Delsarte–Yudin bounds for 79 particles on the sphere S² with the soft-core repulsion 1/(1 + (r/0.6)⁶)

N = 79 classical particles lie on the unit sphere in ℝ³, and r is the chord between two. The energy E sums 1/(1 + (r/0.6)⁶) over all 3081 pairs, and E₀ is its minimum. Particles may coincide.

Bounds are rounded outwards (lower ones down, upper ones up). Gaps and the slack on the trial come from the printed bounds, and shares of the slack are rounded so that they add up.

Write 1/(1 + (r/0.6)⁶) as f(t), with t = x·y = 1 − r²/2. The zonal polynomials of S² are P₁ = t, P₂ = (3t² − 1)/2, P₃ = (5t³ − 3t)/2, P₄ = (35t⁴ − 30t² + 3)/8, P₅ = (63t⁵ − 70t³ + 15t)/8, … By the addition theorem, each structure factor S_k = 1 + (2/79) Σ_pairs P_k(t) is a sum of squares. For h = Σ c_k P_k,
E = 3120.5 c₀ − 39.5 h(1) + Σ_pairs (f − h) + 39.5 Σ_(k≥1) c_k S_k,
so E₀ ≥ 3120.5 c₀ − 39.5 h(1) if h ≤ f and c₁, c₂, … ≥ 0. Numerically f = 0.108 + 0.271 P₁ + 0.323 P₂ + 0.275 P₃ + 0.173 P₄ + 0.0634 P₅ − 0.0204 P₆ − 0.0653 P₇ − 0.0744 P₈ + … The negative P₆ term rules out h = f.

Linear programs find h, and interval arithmetic proves h ≤ f. The dual optimum (uncertified) gives a particle w partners at each contact point t, and its first negative S_k shows the least degree worth trying next.
degree | t (w) with w ≥ 0.01 | f(t) | lower bound | next S_k ≤ −0.002 (k ≤ 30) | seconds
1 | −0.013 (78) | 0.006 | 17 | S₂ = −38 | 0.06
2 | −1 (19.5), 0.316 (58.5) | 0.001, 0.018 | 41 | S₃ = −42 | 0.06
3 | −0.583 (39), 0.556 (39) | 0.001, 0.062 | 98 | S₄ = −29 | 0.06
4 | −1 (8.7), −0.3 (39.9), 0.667 (29.4) | 0.001, 0.003, 0.136 | 162.9 | S₅ = −30 | 0.09
5 | −0.792 (20.2), −0.075 (32.8), 0.669 (22.7), 1 (2.3) | 0.001, 0.005, 0.139, 1 | 220.9 | S₆ = −14 | 0.07
7 | −1 (3.6), −0.676 (20.5), −0.035 (28.2), 0.636 (22.5), 1 (3.2) | 0.001, 0.001, 0.005, 0.108, 1 | 229.04 | S₉ = −4.4 | 0.08
9 | −0.979 (4.5), −0.659 (20.2), −0.026 (27.9), 0.639 (22.3), 1 (3.2) | 0.001, 0.001, 0.005, 0.11, 1 | 229.17 | S₁₀ = −6.8 | 0.09
12 | −1 (2.8), …, −0.166 (13), 0.058 (16.9), 0.643 (21.8), 1 (3.2) | 0.001, …, 0.004, 0.007, 0.114, 1 | 229.89 | S₁₉ = −1.3 | 0.1
30 | −0.996 (3.1), …, −0.156 (13.3), 0.062 (16.3), 0.643 (21.8), 1 (3.2) | 0.001, …, 0.004, 0.007, 0.114, 1 | 229.89 | – | 0.2

The best of 300 descents puts the particles on 18 sites, to within r = 0.02: 8 sites holding 5, 9 sites holding 4 and 1 site holding 3. Between sites t runs from −0.984 to 0.717. Its S_k start 0.0072, 0.035, 0.042, 0.026, 0.18, 0.16, 17, 9.3. Its verified energy gives 229.89 ≤ E₀ ≤ 234.52. Random positions average 334.18, so the correlation energy (the amount that the upper bound saves) is 99.66. Relative to the correlation energy, the gap is 218% at degree 1, 194% at 2, 137% at 3, 72% at 4, 14% at 5, 5.5% at 7, 5.4% at 9, 4.6% at 12 and 4.6% at 30.

A short certificate is exactly
h = 0.08592 + 0.2153 P₁ + 0.2552 P₂ + 0.2178 P₃ + 0.1411 P₄ + 0.0665 P₅ + 0.0181 P₆,
with h ≤ f proved on 23 subintervals. It has h(1) = 0.99992 against f(1) = 1, so E₀ ≥ 228.61. Its slack on the trial is 5.91. From unrounded values, the S_k supply 25.4% of that, including S₂ (6.0%), S₃ (6.1%), S₄ (2.4%) and S₅ (8.0%). The table shares out the rest, assigning the trial's pairs to the nearest local minimum of f − h.
t | P₁, P₂, P₃, P₄, P₅, P₆ | f | h | pairs | share of slack
−1 | −1, 1, −1, 1, −1, 1 | 0.00073 | 0.00072 | 272 | 5.7%
−0.675 | −0.675, 0.183, 0.244, −0.425, 0.322, −0.044 | 0.00124 | 0.00106 | 626 | 8.6%
−0.035 | −0.035, −0.498, 0.052, 0.37, −0.065, −0.304 | 0.00523 | 0.00508 | 1077 | 14.9%
0.636 | 0.636, 0.107, −0.311, −0.426, −0.239, 0.076 | 0.10788 | 0.10776 | 969 | 45.2%
1 | 1, 1, 1, 1, 1, 1 | 1.00000 | 0.99992 | 137 | 0.2%

The same h gives E₀ ≥ 0.04296N² − 0.49996N for every N.
N | lower | trial's sites × occupancy | upper
77 | 216.21 | 6×5 + 11×4 + 1×3 | 221.59
78 | 222.37 | 4×5 + 10×4 + 6×3 | 229.03
79 | 228.61 | 8×5 + 9×4 + 1×3 | 234.52
80 | 234.94 | 6×5 + 8×4 + 6×3 | 242.31
81 | 241.36 | 5×5 + 11×4 + 4×3 | 248.24

Must particles come close? If all pairs have r ≥ r₀, h ≤ f is only needed there, and degree 30 gives E ≥ 230.04 for r₀ = 0.02, E ≥ 230.81 for r₀ = 0.05 and E ≥ 234.74 for r₀ = 0.1. The last exceeds the upper bound, so every ground state has a pair with r < 0.1.